Onsager's bound for 66 ions in a round harmonic trap

66 classical point ions move in three dimensions: 4 of kind A (charge q = 3, stiffness s = 1), 12 of kind B (charge q = 1, stiffness s = 3) and 50 of kind C (charge q = 1, stiffness s = 8). A pair at distance r has the energy qq′/r, and the trap gives each particle qsρ²/2, where ρ is its distance from the centre. Enclose the lowest energy E₀.

Bounds are rounded outwards (lower ones down, upper ones up). Percentage gaps come from the printed bounds.

Onsager's idea is to smear each charge over a ball of radius a. By Newton's theorem that can only lower the repulsions, and it adds the self-energy 3q²/(5a). The result is a charged fluid, whose energy is convex in its density, so it can't lie below the fluid's equilibrium.

The fluid. A layer that encloses the charge y balances at ρ³ = y/s, and adds (3/2)(sy²)^(1/3) per unit charge, whose integral is 0.9(sy⁵)^(1/3). Stiffer kinds lie inside, with empty gaps between them.
kind | y | ρ | energy
C | 0 to 50 | 0 to 1.842 | 1221.5
B | 50 to 62 | 2.554 to 2.744 | 379.8
A | 62 to 74 | 3.958 to 4.198 | 299.8
The total is 1901.1.

Smearing also raises a particle's trap energy by (3/10)qsa². The two costs are least at a³ = q/s, when the ball has the fluid's density, and then total 0.9q²/a. The table uses the unrounded a.
kind | a | cost each | cost in all
A | 1.4422 | 5.61623 | 22.5
B | 0.6934 | 1.29802 | 15.6
C | 0.5 | 1.8 | 90.0
Subtracting 128.1 gives E₀ ≥ 1773.0.

The best of 300 numerical descents gives 1773.0 ≤ E₀ ≤ 1792.5. Its particles lie at these ρ:
kind | fluid | crystal | 2a | median distance to the nearest particle of any kind
A | 3.96–4.20 | 4 at 3.95 | 2.88 | 2.53
B | 2.55–2.74 | 12 at 2.64 | 1.39 | 1.26
C | 0.00–1.84 | 9 at 0.69–0.75, 41 at 1.40–1.53 | 1.00 | 0.81

Overlapping balls account for 1.4% of the gap (uncertified, from unrounded values): 181 CC pairs within 1.00, the closest at 0.78. The rest is the smeared crystal's energy above the fluid's. Relative to the correlation energy, 108.6, by which the crystal undercuts the 1901.1 of the fluid, the gap is 18%. Other shapes, each at its best size, do no better:
smearing | lower bound | gap
hollow spheres | 1766.6 | 24%
Gaussian clouds | 1768.7 | 22%
balls of one radius, 0.603 | 1754.7 | 35%

By the virial theorem the trap holds a third of E₀, so in any ground state its energy is between 591.0 and 597.5.